Exact dimer ground states of a spin-(½, ½, 1, 1) chain with two dimers per cell

Each cell n ∈ ℤ has spins aₙ, bₙ, cₙ and dₙ of lengths ½, ½, 1 and 1 (ħ = 1), in that order. With Tₙ = aₙ + bₙ and Uₙ = cₙ + dₙ,

H = D + λV, D = Σₙ [0.5 Tₙ² + 0.5 Uₙ²], V = Σₙ [dₙ·Tₙ₊₁ + aₙ·Uₙ + 2 bₙ·Uₙ].

Singlets on these dimers have energy 0. Bracket the range −λ₋ ≤ λ ≤ λ₊ in which no state is lower.

Bounds are rounded outwards (lower ones down, upper ones up), but values after ≈ are rounded to the nearest. Percentages come from the printed bounds.

If C is a spin, or a sum of spins, outside a dimer of total spin T, and has length at most ℓ, then −r T²/2 ≤ C·T ≤ ℓ T²/2, with r = 1 for ℓ = ½ and ℓ + 1 otherwise, the triplet being the worst case. H ≥ 0 as long as each dimer's term in D pays for its terms in λV.

For λ > 0, the terms of V, grouped by dimer, obey dₙ₋₁·Tₙ ≥ −2 Tₙ²/2 and (aₙ + bₙ)·Uₙ + bₙ·Uₙ ≥ −(2 + 1) Uₙ²/2, so λ₊ ≥ 1/3. H is also the sum of the translates of

0.375 T₂² + 0.125 T₃² + 0.5 U₂² + λ[0.5 d₁·T₂ + 0.5 d₂·T₃ + a₂·U₂ + 2 b₂·U₂],

which on d₁…b₃ first turns negative at |λ| = 0.5349 for total spin 0, 0.5349 for 1, 0.5974 for 2 and 0.8834 for 3 (and no sooner for any other), so λ₊ ≥ 0.534.

Any state with ⟨λV⟩ < 0 wins once |λ| > ⟨D⟩/|⟨V⟩|. Trial states that gained little or nothing are left out. As a product state that repeats every two cells, couple c₁ with b₁ to total spin ½, pointing up, so that ⟨b₁·c₁⟩ = −1, ⟨cᶻ₁⟩ = 2/3 and ⟨bᶻ₁⟩ = −1/6; couple d₁ + c₂ (spin 2) with a₂ to total spin 3/2, pointing down, so that, for example, ⟨d₁·a₂⟩ = −3/4, ⟨dᶻ₁⟩ = −9/10 and ⟨aᶻ₂⟩ = 3/10; couple b₂ + a₃ (spin 1) with d₂ to a singlet, so that, for example, ⟨b₂·d₂⟩ = −1. Per cell this has ⟨D⟩ = 49/20 and ⟨V⟩ = −31/10, so λ₊ ≤ 49/62 ≈ 0.7903. The best state of a finite run, with singlets elsewhere, gives λ₊ ≤ 2/3 on a₁…d₁ (total spin 0), 0.5801 on c₁…d₂ (0) and 0.5759 on a₁…d₂ (0). Matrix-product states of bond dimension χ give λ₊ ≤ 1.7530/3.1212 ≤ 0.5617 (χ = 8) and 1.7273/3.0848 ≤ 0.56 (χ = 16). Sharing each term among its copies in a cluster, equally or optimally, gives these lower bounds on λ₊:

best cluster tried of each length | equal shares | optimized | short of 0.56 by | time
d₁…d₂ | 0.4999 | 0.4999 | 11% | 0.03 s
a₁…b₂ | 0.4999 | 0.514 | 8.2% | 0.03 s
d₁…b₃ | 0.459 | 0.534 | 4.6% | 0.05 s
c₁…b₃ | 0.320 | 0.535 | 4.5% | 0.1 s
d₁…d₃ | 0.4999 | 0.544 | 2.9% | 1 s
d₁…a₄ | 0.4999 | 0.544 | 2.9% | 6 s

So 0.544 ≤ λ₊ ≤ 0.56. The lower bound comes from the row d₁…d₃, and the upper from the state with χ = 16, by separate certificates that are not printed.

For λ < 0, the terms of −V, grouped by dimer, obey −dₙ₋₁·Tₙ ≥ −Tₙ²/2 and −(aₙ + bₙ)·Uₙ − bₙ·Uₙ ≥ −(1 + 1/2) Uₙ²/2, so λ₋ ≥ 2/3. H is also the sum of the translates of

(1/6) T₁² + (1/3) T₂² + 0.5 U₁² + λ[d₁·T₂ + a₁·U₁ + 2 b₁·U₁],

which on a₁…b₂ first turns negative at |λ| = 0.9679 for total spin 1, 0.8723 for 2, 0.8566 for 3 and 1.0000 for 4 (and no sooner for any other), so λ₋ ≥ 0.856.

As a product state that repeats every cell, point a₁, b₁, c₁, d₁ up. Per cell this has ⟨D⟩ = 4 and ⟨V⟩ = 4, so λ₋ ≤ 1. Finite runs give λ₋ ≤ 0.9586 on c₁…d₂ (total spin 2) and 0.9457 on a₁…d₂ (2). Matrix-product states give λ₋ ≤ 2.4845/2.8180 ≤ 0.8817 (χ = 4), 2.2922/2.6314 ≤ 0.8711 (χ = 8) and 2.0138/2.3167 ≤ 0.8693 (χ = 16). Clusters give these lower bounds on λ₋:

best cluster tried of each length | equal shares | optimized | short of 0.8693 by | time
d₁…d₂ | 0.7999 | 0.7999 | 8.0% | 0.03 s
a₁…b₂ | 0.804 | 0.856 | 1.5% | 0.03 s
a₁…c₂ | 0.804 | 0.856 | 1.5% | 0.05 s
a₁…d₂ | 0.682 | 0.8597 | 1.1% | 0.2 s
d₁…d₃ | 0.7999 | 0.8597 | 1.1% | 2 s
a₁…b₃ | 0.800 | 0.8642 | 0.59% | 3 s

So 0.8642 ≤ λ₋ ≤ 0.8693. The lower bound comes from the row a₁…b₃, and the upper from the state with χ = 16, by separate certificates that are not printed.